The electron repulsion of quartet BC from density matrices under an energy cap

BC has a bond of 1.48 Å, with z pointing from B to C. Ĥ is the Coulomb Hamiltonian of 7 electrons (4 more are frozen) in 8 orbitals: 3σ² 4σ² 5σ¹ 1π² of Hartree–Fock (ROHF) in cc-pVTZ, and the 3 virtual combinations closest to the STO-3G space. Its rounded integrals define a finite-basis problem, not the continuum one. Energies are in mEh, with totals counted from E(ROHF) = −62.321 Eh. The spin-averaged Fock levels are 3σ −876 (64% on C), 4σ −445 (59% on B), 5σ −214 (54% on C), 1π −193 (75% on C), 2π 252 (75% on B) and 6σ 742 (57% on B). Percentages are uncertified weights of orbitals on atoms and, below, of vectors in excitations i → a of the ROHF determinant (only the largest are listed).

ψ is the lowest of 352 ⁴A₂ states (in C₂v), and A is the electron repulsion, Σ1/r_ij over pairs of the 7 active electrons (in Eh). Operators are projected on these states. Enclose ⟨A⟩ in ψ by semidefinite programs over the 352 elements of the spin-averaged one- and two-electron density matrices, given the electron number N, the spin S and an upper bound U on the energy. Only the mean of S² is imposed, which is weaker than working in the state of largest S_z. Bounds are rounded outwards. Widths are taken from the printed bounds; other table entries, intermediate steps and diagnostics use unrounded values.

On the ⁴A₂ states, verified factorizations give A₋ = 7.3 ≤ A ≤ A₊ = 10.84. Every state has ⟨O†O⟩ ≥ 0 for O ~ aa (D), a†a† (Q) and a†a (G), and ⟨O†O + OO†⟩ ≥ 0 for aaa (T1) and a†aa (T2). For O ~ a†a that keep its spin and spatial symmetry, the eigenstate ψ also obeys 8 Brillouin equations ⟨[Ĥ, O]⟩ = 0 (B) and, being the lowest, stability, ⟨[O†, [Ĥ, O]]⟩ ≥ 0 (St). So ⟨A⟩ lies between the extremes of A over all density matrices that pass these tests and have ⟨Ĥ⟩ ≤ U; no gap is needed. With U = −84.81, from full CI, verified dual solutions give these intervals, whose widths are in units of 0.0520, the distance from ROHF's 8.2705 to the uncertified true 8.2185:
conditions | largest block | seconds | energy ≥ | ⟨A⟩ | width
D and occupations ≤ 2 | 16 | 0.42 | −2039 | [4.87, 9.44] | 88
DQ | 16 | 0.46 | −1321 | [5.67, 8.84] | 61
DQG | 24 | 1.0 | −138 | [7.81, 8.47] | 13
DQG + B | 24 | 1.0 | −138 | [7.93, 8.34] | 7.9
DQG + T1 + T2 | 160 | 24 | −102 | [8.00, 8.39] | 7.5
DQG + T1 + T2 + B | 160 | 23 | −102 | [8.08, 8.30] | 4.2

B removes 38% of the DQG width. It cannot raise the energy bound, since the relaxed set is closed under orbital rotations. T1 and T2 take the distance from that bound to U from 53.19 to 17.19, for which a square-root law predicts a width of 0.66×√(17.19/53.19) ≈ 0.38; it is 0.39. Keeping occupations between 0 and 2, DQG + B gives [7.83, 8.40] without D, [7.81, 8.41] without Q and [5.68, 8.58] without G.

On states of this N and S, with the squares O†O sorted by O's spin, the DQG certificates read, with rounded multipliers, A − 7.81 ⪰ 0.00284(U − Ĥ) + squares, whose mean in ψ includes 57% from singlet G, 15% from triplet G and 14% from singlet D; and 8.47 − A ⪰ 0.00333(U − Ĥ) + squares, whose mean in ψ includes 54% from singlet G, 17% from triplet G and 12% from singlet Q. DQG's extreme one-electron density matrices (uncertified) differ most in:
element | at the minimum | in ψ | at the maximum
4σ–5σ | −0.100 | 0.199 | 0.347
3σ–5σ | −0.166 | 0.044 | 0.132
4σ | 1.773 | 1.865 | 1.623
5σ | 1.064 | 1.081 | 1.213
The minimum has |⟨[Ĥ, O]⟩| = 180 for the rotation of 3σ into 5σ, and a violated doublet T2 condition, led by a†(1π) a(1π) a(2π). The maximum has |⟨[Ĥ, O]⟩| = 260 for the rotation of 3σ into 6σ, and a violated doublet T2 condition, led by a†(5σ) a(4σ) a(2π).

Looser caps give these intervals, beside the extremes over genuine states under the same cap:
cap U | all ⁴A₂ states (uncertified) | DQG | DQG + B | DQG + B + St
none | – | [7.19, 11.30] | [7.43, 11.08] | [7.53, 9.52]
0 (ROHF) | [7.81, 8.65] | [7.63, 8.70] | [7.81, 8.50] | [7.81, 8.49]
−79.0 (CISD) | [8.10, 8.33] | [7.79, 8.49] | [7.92, 8.35] | [7.92, 8.35]
−84.81 (full CI) | [8.2139, 8.2231] | [7.81, 8.47] | [7.93, 8.34] | [7.93, 8.34]

Under the ROHF cap, DQG + B gives a narrower interval than perfect knowledge of which density matrices belong to states would. With no cap, B and St leave 48% of DQG's interval, and B alone 89%. Every interval contains the ROHF value, 8.2705, so the direction of the correlation shift is not decided.